Ground-state bootstrap of a circuit of four Josephson junctions on three islands

Superconducting islands 1, 2 and 3 and the ground, 0, are joined by the junctions 1–0, 1–3 (flux phase π), 2–3 and 3–0. A junction of the default area, 1, has capacitance C and Josephson energy 0.5, in units of e²/2C. A further capacitance 0.5C joins each of 1–2 and 2–3. H = 4nᵀc⁻¹n + V, where c is the capacitance matrix in units of C, nⱼ = −i ∂/∂φⱼ counts Cooper pairs, with no cut-off, and
  V = −0.5 cos φ₁ − 0.5 cos φ₃ + 0.5 cos(φ₁ − φ₃) − 0.5 cos(φ₂ − φ₃).
Bound the ground energy E₀ on both sides.

Bounds, including derived ones, are rounded outwards (lower ones down, upper ones up). Gaps and growth factors come from the printed numbers, and keep two significant digits.

Here c = [2.5, −0.5, −1; −0.5, 2, −1.5; −1, −1.5, 3.5], so the charging energy is (38n₁² + 52n₁n₂ + 44n₁n₃ + 62n₂² + 68n₂n₃ + 38n₃²)/15. The ground state is invariant under (φ₁, φ₂, φ₃) → (−φ₁, −φ₂, −φ₃). For an angle θ, write i[H, θ] = 2κm with [θ, m] = i, and V′ = i[m, V]. The stationarity of m sin tθ is the recursion 2κt⟨m cos tθ m⟩ = ⟨V′ sin tθ⟩ − ½κt³⟨cos tθ⟩. For instance, at t = 1:
  θ = φ₁: κ = 38/15, m = (19n₁ + 13n₂ + 11n₃)/19, V′ = (19 sin φ₁ + 11 sin φ₃ − 8 sin(φ₁ − φ₃) + 2 sin(φ₂ − φ₃))/38
    ⟨m cos θ m⟩ = (285 − 1444⟨cos φ₁⟩ − 120⟨cos φ₃⟩ − 285⟨cos 2φ₁⟩ − 165⟨cos(φ₁ + φ₃)⟩ + 165⟨cos(φ₁ − φ₃)⟩ + 120⟨cos(2φ₁ − φ₃)⟩ − 30⟨cos(φ₁ + φ₂ − φ₃)⟩ + 30⟨cos(φ₁ − φ₂ + φ₃)⟩)/5776
  θ = φ₁ − φ₃: κ = 32/15, m = 0.5n₁ − 0.25n₂ − 0.5n₃, V′ = 0.25 sin φ₁ − 0.25 sin φ₃ − 0.5 sin(φ₁ − φ₃) + 0.125 sin(φ₂ − φ₃)
    ⟨m cos θ m⟩ = (−60 + 30⟨cos φ₁⟩ + 30⟨cos φ₃⟩ − 256⟨cos(φ₁ − φ₃)⟩ + 15⟨cos(φ₁ − φ₂)⟩ − 30⟨cos(2φ₁ − φ₃)⟩ − 30⟨cos(φ₁ − 2φ₃)⟩ + 60⟨cos(2φ₁ − 2φ₃)⟩ − 15⟨cos(φ₁ + φ₂ − 2φ₃)⟩)/1024

For a real periodic F, H is the local energy ε = (H exp F)/exp F plus a positive form in the operators ∂ⱼ − ∂ⱼF. Take
  F = 0.15 cos φ₁ + 0.15 cos φ₃ − 0.18 cos(φ₁ − φ₃) + 0.19 cos(φ₂ − φ₃)
  ∂₁F = −0.15 sin φ₁ + 0.18 sin(φ₁ − φ₃)
  ∂₂F = −0.19 sin(φ₂ − φ₃)
  ∂₃F = −0.15 sin φ₃ − 0.18 sin(φ₁ − φ₃) + 0.19 sin(φ₂ − φ₃)
  ε = (−19510 − 13680 cos φ₁ − 1140 cos φ₂ − 13680 cos φ₃ + 4275 cos 2φ₁ + 4950 cos(φ₁ + φ₃) + 12450 cos(φ₁ − φ₃) + 2736 cos(φ₁ − φ₂) − 14200 cos(φ₂ − φ₃) + 4275 cos 2φ₃ − 4320 cos(2φ₁ − φ₃) + 1140 cos(φ₁ + φ₂ − φ₃) − 4320 cos(φ₁ − 2φ₃) − 1140 cos(φ₁ − φ₂ + φ₃) + 1140 cos(φ₂ − 2φ₃) + 5184 cos(2φ₁ − 2φ₃) − 2736 cos(φ₁ + φ₂ − 2φ₃) + 5776 cos(2φ₂ − 2φ₃))/150000
A sum of squares proves ε ≥ −0.32, so E₀ ≥ −0.32.

At level L, an operator O combines products of up to L of V's exponentials, and of up to L − 1 with one nⱼ. Every state has ⟨O†O⟩ ≥ 0, and the ground state is stationary and has ⟨O†[H, O]⟩ ≥ 0 too. The least and greatest ⟨H⟩ that they allow bound E₀, by exactly checked semidefinite duals. The gap is from the lower bound to the best trial energy, relative to the energy gained from V, −E₀ ≈ 0.184.

L | operators | lower, from ⟨O†O⟩ alone | lower | upper | gap | seconds
1 | 12 | −0.307 | −0.209 | none | 0.14 | 0.1
2 | 62 | −0.1852 | −0.183701 | 1.269 | 2.0×10⁻⁴ | 7

Trial states give E₀ ≤ −0.082 (a product state) and E₀ ≤ −0.183665 (all |nⱼ| ≤ 9). The bootstrap's upper bound can't pass about 0.59, the ground energy with n shifted by (0, 0.5, 0), whose commutators are the same. With constraints left out at level 2:

restriction | lower | distance from the best trial energy grows by
no exponential multiplies an nⱼ | −0.1860 | ×65
no product of two exponentials | −0.1863 | ×73
no new operator uses φ₁ | −0.1855 | ×51
no new operator uses φ₁ − φ₃ | −0.1862 | ×70
no new operator uses φ₂ − φ₃ | −0.1883 | ×130

The constraints bound other means too. The last two columns are uncertified.

mean of | certified at level 2, with ⟨H⟩ ≤ the trial energy | an optimum of ⟨O†O⟩ ≥ 0 at level 1 | product state
cos φ₁ | [0.1379, 0.1401] | 0.20 | 0.16
cos(φ₁ − φ₃) | [−0.1742, −0.1714] | −0.25 | 0.027
cos(φ₂ − φ₃) | [0.2234, 0.2258] | 0.36 | 0.0033
cos φ₃ | [0.1379, 0.1401] | 0.20 | 0.17
n₁² | [0.02957, 0.03014] | 0.039 | 0.013
n₁n₂ | [−0.00039, −0.00026] | −0.0043 | 0 within 10⁻⁴
n₃² | [0.05468, 0.05542] | 0.068 | 0.014

O = −0.5 sin φ₁ + 0.5 sin φ₃ − sin(φ₁ − φ₃) − 0.1 sin(φ₂ − φ₃) has zero mean, ⟨O[H, O]⟩ ≤ 1.906 and ⟨O²⟩ ≥ 0.957, so E₁ − E₀ ≤ 1.992 (diagonalization gives 1.950). With a flux phase of 0 on junction 1–3 instead, level 2 and a trial state put E₀ in [−0.24253, −0.24242], lower by at least 0.0587. Second-order perturbation theory gives −0.2159, which is provably too low.